Ground-state bootstrap of coupled anharmonic modes

On the whole of ℝ², with ħ = 1, H = ½(p_x² + p_y²) + V and
  V = −0.5x² + 0.5x⁴ + y⁴ − 0.5x³ + 0.5x³y − 0.25xy².
Bound the ground energy E₀ on both sides.

Bounds, including derived ones, are rounded outwards (lower ones down, upper ones up). Widths and growth factors come from the printed numbers, and keep two significant digits.

The partial derivatives of V are
  V_x = 2x³ + 1.5x²y − 1.5x² − 0.25y² − x
  V_y = 0.5x³ + 4y³ − 0.5xy
Stationarity, ⟨[H, O]⟩ = 0, gives
  O = xp_x: ⟨p_x²⟩ = 2⟨x⁴⟩ + 1.5⟨x³y⟩ − 1.5⟨x³⟩ − 0.25⟨xy²⟩ − ⟨x²⟩
  O = yp_y: ⟨p_y²⟩ = 0.5⟨x³y⟩ + 4⟨y⁴⟩ − 0.5⟨xy²⟩
  O = p_x: 2⟨x³⟩ + 1.5⟨x²y⟩ − 1.5⟨x²⟩ − 0.25⟨y²⟩ − ⟨x⟩ = 0
  O = p_y: 0.5⟨x³⟩ + 4⟨y³⟩ − 0.5⟨xy⟩ = 0
So E₀ = ⟨ε⟩, with ε = 1.5x⁴ + 1.5x³y + 3y⁴ − 1.25x³ − 0.625xy² − x².

Every state has ⟨O†O⟩ ≥ 0, and the ground state also has ⟨O†[H, O]⟩ ≥ 0, as O cannot lower its energy. For O = ∂_x + W, with a polynomial W, these are ⟨P⟩ ≥ 0 and ⟨N⟩ ≥ 0, where
  P = xV_x + W² − W_x, N = ½V_xx − 2WV_x + 0.5|∇W|², and likewise in the other variables.

From below:
  O = ∂_x − 0.3 + 0.1x + 0.2y + 0.5x² + 0.2xy − 0.5y²: P₁ = 2.25x⁴ + 1.7x³y − 0.46x²y² − 0.2xy³ + 0.25y⁴ − 1.4x³ + 0.24x²y − 0.27xy² − 0.2y³ − 1.29x² − 0.08xy + 0.34y² − 1.06x − 0.32y − 0.01
  O = ∂_y + 0.3x + 1.2y + 0.2x² + 0.1xy − 0.4y²: P₂ = 0.04x⁴ + 0.54x³y − 0.15x²y² − 0.08xy³ + 4.16y⁴ + 0.12x³ + 0.54x²y − 0.5xy² − 0.96y³ + 0.09x² + 0.72xy + 1.44y² − 0.1x + 0.8y − 1.2
  ε − 0.5P₁ − 0.5P₂ = 0.355x⁴ + 0.38x³y + 0.305x²y² + 0.14xy³ + 0.795y⁴ − 0.61x³ − 0.39x²y − 0.24xy² + 0.58y³ − 0.4x² − 0.32xy − 0.89y² + 0.58x − 0.24y + 0.605
This equals −0.02 + vᵀGv, where the positive pivots of G's Gaussian elimination show that it is a sum of squares:
  v = (y², xy, x², y, x, 1), G = [0.795, 0.07, 0.09, 0.29, −0.09, −0.53; 0.07, 0.125, 0.19, −0.03, −0.15, −0.19; 0.09, 0.19, 0.355, −0.045, −0.305, −0.34; 0.29, −0.03, −0.045, 0.17, 0.03, −0.12; −0.09, −0.15, −0.305, 0.03, 0.28, 0.29; −0.53, −0.19, −0.34, −0.12, 0.29, 0.625], pivots ≈ 0.80, 0.12, 0.066, 0.037, 0.0090, 0.018
Hence E₀ ≥ −0.02.

From above:
  O = ∂_x + 1.9x + 0.1y: N₃ = −7.6x⁴ − 6.1x³y − 0.3x²y² + 5.7x³ + 0.3x²y + 0.95xy² + 0.05y³ + 6.8x² + 1.7xy − 1.5x + 1.31
  O = ∂_y + 0.1x + 2.7y: N₄ = −0.1x⁴ − 2.7x³y − 0.8xy³ − 21.6y⁴ + 0.1x²y + 2.7xy² + 6y² − 0.25x + 3.65
  −ε − 0.24N₃ − 0.18N₄ − 0.3V_x + 0.03V_y = 0.342x⁴ + 0.45x³y + 0.072x²y² + 0.144xy³ + 0.888y⁴ − 0.703x³ − 0.54x²y − 0.089xy² + 0.108y³ − 0.182x² − 0.423xy − 1.005y² + 0.705x − 0.9714
This equals −1.6 + vᵀGv:
  v = (y², xy, x², y, x, 1), G = [0.888, 0.072, −0.051, 0.054, −0.034, −0.511; 0.072, 0.174, 0.225, −0.0105, −0.236, −0.247; −0.051, 0.225, 0.342, −0.034, −0.3515, −0.283; 0.054, −0.0105, −0.034, 0.017, 0.0355, 0; −0.034, −0.236, −0.3515, 0.0355, 0.384, 0.3525; −0.511, −0.247, −0.283, 0, 0.3525, 0.6286], pivots ≈ 0.89, 0.17, 0.027, 0.0082, 0.011, 0.042
Hence E₀ ≤ 1.6.

Give weight 1 to x and y and weight 2 to each momentum. Both conditions, for all O up to a total weight, and stationarity, for products of two such O, form a semidefinite program in the moments. Its least and greatest ⟨H⟩ bound E₀, and its duals are checked exactly. The width between the bounds is relative to the zero-point energy, E₀ − min V ≈ 2.25.

constraints | free moments | lower | upper | width | seconds
⟨V⟩ with position moments only | 14 | −1.6548 | none | — | 0.01
weight 2, without ⟨O†[H, O]⟩ ≥ 0 | 11 | 0.06 | none | — | 0.02
weight 2 (8 operators) | 17 | 0.06 | 1.43 | 0.61 | 0.04
weight 3 (16 operators) | 35 | 0.567 | 0.716 | 0.066 | 0.09
weight 4 (30 operators) | 52 | 0.59401 | 0.6034 | 0.0042 | 0.4
weight 5 (50 operators) | 85 | 0.5943409 | 0.594385 | 2.0×10⁻⁵ | 2
weight 6 (80 operators) | 115 | 0.59434266 | 0.59434300 | 1.5×10⁻⁷ | 11

Trial states give E₀ ≤ 0.72 (Hartree product) and E₀ ≤ 0.59434270 (44 oscillator states a variable). The bootstrap's upper bound passes the first at weight 3.

With constraints left out at weight 4, each bound's distance from the opposite end of the best interval, [0.59434266, 0.59434270], grows by the factor in brackets:

restriction | lower | upper
no product of two momenta | 0.5927 (×4.9) | 0.610 (×1.7)
no O above weight 2 mixes variables | 0.5882 (×18) | 0.655 (×6.7)
⟨O†O⟩ only without momenta | 0.36 (×700) | 0.90 (×34)
⟨O†[H, O]⟩ ≥ 0 only to weight 3, stationarity kept | 0.581 (×40) | 0.71 (×13)
no O of weight 4 acts on y | 0.5860 (×25) | 0.651 (×6.3)

The same constraints bound other means. The further columns are uncertified.

mean of | certified at weight 4 | a loose optimum at weight 2, without ⟨O†[H, O]⟩ ≥ 0 | Hartree product state
x | [0.975, 0.999] | 0.51 | 0.85
y | [−0.3530, −0.3435] | −0.19 | −0.28
x² | [1.431, 1.460] | 1.50 | 1.14
y² | [0.4411, 0.4467] | 0.59 | 0.36
xy | [−0.494, −0.479] | −0.57 | −0.23
x⁴ | [3.782, 3.874] | 3.67 | 2.45
p_x² | [0.713, 0.736] | 0.30 | 0.69

The covariance of x and y is in [−0.160, −0.126], so they are anticorrelated. The variance of y is at least 0.316, so the dipole sum rule makes its polarizability at least 4 × 0.316² ≥ 0.399. The harmonic approximation min V + ½Σω, with min V ≈ −1.655 and ω ≈ 1.92, 3.85, gives 1.23, which is provably too high.